Lowest level of a polyomino of 14 squares with free and hard walls

· · · · A ·
· · · B C D
· E F G H I
J K L M N ·

In the union of these 14 unit squares, a particle has the energy ∫|∇ψ|² + ∮αψ², so that ∂ψ/∂n + αψ = 0 on the boundary. Here α = ∞ (hard, ψ = 0) along the top of EF and the top of A; and α = 0 (free, or Neumann) on every other wall. Bound the lowest eigenvalue λ, in the continuum. Which shared edges matter most to the lower bound?

Bounds are rounded outwards (lower ones down, upper ones up). Gaps and losses come from the printed bounds.

Along a straight run of squares, the energy per unit probability is at least the lowest level of an interval with the same length and end coefficients.

direction | runs | length | α at the ends | level ≥
along x | A | 1 | 0, 0 | 0
along x | BCD | 3 | 0, 0 | 0
along x | EFGHI, JKLMN | 5 | 0, 0 | 0
along y | ACHN | 4 | 0, ∞ | 0.154
along y | BGM | 3 | 0, 0 | 0
along y | DI | 2 | 0, 0 | 0
along y | EK, FL | 2 | 0, ∞ | 0.616
along y | J | 1 | 0, 0 | 0

No square's two runs are cheaper than B's, so slicing gives only λ ≥ 0.

From above, try a piecewise bilinear ψ with these corner values:

 ·  ·  ·  ·  0  0  ·
 ·  ·  ·  9  8 12 17
 ·  0  0  0 12 16 18
10  8  7 10 14 17 19
10 10 10 12 16 17  ·

Summed over A to N, ∫|∇ψ|² = (640 + 388 + 192 + 120 + 340 + 456 + 664 + 88 + 30 + 16 + 40 + 76 + 120 + 34)/6 = 534 and ∫ψ² = (1216 + 2044 + 5280 + 8988 + 676 + 876 + 3232 + 7876 + 11040 + 3256 + 2776 + 3460 + 6144 + 9232)/36 = 1836. So λ ≤ 89/306 ≤ 0.2909.

Hersch's method gives each shared edge its own number p, and adds p∫ψ² over that edge to the energy on one side and −p∫ψ² on the other, which changes nothing in total. Each square then separates into intervals with these Robin coefficients at their ends (α at walls), and λ is at least the lowest square's level. The table gives each interval's two coefficients and its ground state, with rounded constants and coordinates measured within the square, and adds up the exact levels, each rounded down.

square | x ends: ground state | y ends: ground state | level ≥
A | (0, 0): 1 | (−0.93, ∞): sin(0.455(1−y)) | 0.207
B | (0, 0.05): cos(0.222x) | (0.15, 0): cos(0.378(1−y)) | 0.049 + 0.142 = 0.191
C | (−0.05, −0.32): cosh(0.634x − 0.079) | (−0.09, 0.93): cos(0.765y + 0.12) | −0.403 + 0.585 = 0.182
D | (0.32, 0): cos(0.537(1−x)) | (−0.1, 0): cosh(0.322(1−y)) | 0.288 − 0.104 = 0.184
E | (0, −0.23): cosh(0.499x) | (−0.85, ∞): sin(0.661(1−y)) | −0.249 + 0.436 = 0.187
F | (0.23, −1.06): cosh(1.20x + 0.19) | (−0.39, ∞): sin(1.27(1−y)) | −1.439 + 1.622 = 0.183
G | (1.06, −0.19): cos(0.717x − 0.98) | (−0.17, −0.15): cosh(0.573(1−y) − 0.27) | 0.514 − 0.329 = 0.185
H | (0.19, −0.09): cos(0.283x − 0.59) | (0.02, 0.09): cos(0.328y − 0.061) | 0.080 + 0.107 = 0.187
I | (0.09, 0): cos(0.296(1−x)) | (0, 0.1): cos(0.311y) | 0.087 + 0.096 = 0.183
J | (0, 0.2): cos(0.433x) | (0, 0): 1 | 0.187
K | (−0.2, −0.25): cosh(0.684x − 0.30) | (0, 0.85): cos(0.810y) | −0.469 + 0.655 = 0.186
L | (0.25, −0.32): cosh(0.392x + 0.75) | (0, 0.39): cos(0.587y) | −0.154 + 0.344 = 0.190
M | (0.32, −0.22): sin(0.169x + 0.49) | (0, 0.17): cos(0.401y) | 0.028 + 0.160 = 0.188
N | (0.22, 0): cos(0.453(1−x)) | (0, −0.02): cosh(0.142y) | 0.204 − 0.021 = 0.183

Hence λ ≥ 0.182, set by C. Subdividing tightens this. Each row below uses the optimal p on its grid for the lower bound, and Rayleigh–Ritz with piecewise biquadratic functions for the upper one. Graded parts grow as 1:3:5:… from both ends.

parts per side | numbers p | functions | lower | upper | gap/upper | time
1 | 18 | 69 | 0.186 | 0.254 | 27% | 10 ms
2 equal | 92 | 251 | 0.203 | 0.246 | 17% | 20 ms
4 graded | 408 | 951 | 0.218 | 0.238 | 8.4% | 50 ms
8 graded | 1712 | 3695 | 0.2263 | 0.2341 | 3.3% | 0.2 s
16 graded | 7008 | 14559 | 0.2297 | 0.2329 | 1.4% | 0.9 s

The undivided squares give 0.1868 with optimal p. Here one edge at a time is held at p = 0, a plain Neumann cut, and the others are re-optimized.

edge | size of its best p | λ ≥ | loss
J–K | 0.20 | 0 | 0.1868
A–C | 0.94 | 0.1102 | 0.0766
F–G | 1.06 | 0.1369 | 0.0499
E–K | 0.85 | 0.1494 | 0.0374
C–D | 0.32 | 0.1601 | 0.0267
L–M | 0.32 | 0.1713 | 0.0155
M–N | 0.22 | 0.1738 | 0.0130
F–L | 0.39 | 0.1788 | 0.0080
K–L | 0.25 | 0.1800 | 0.0068
G–H | 0.20 | 0.1806 | 0.0062
H–I | 0.10 | 0.1826 | 0.0042
B–G | 0.15 | 0.1832 | 0.0036
D–I | 0.10 | 0.1833 | 0.0035
G–M | 0.16 | 0.1838 | 0.0030

No other edge costs more than the last row.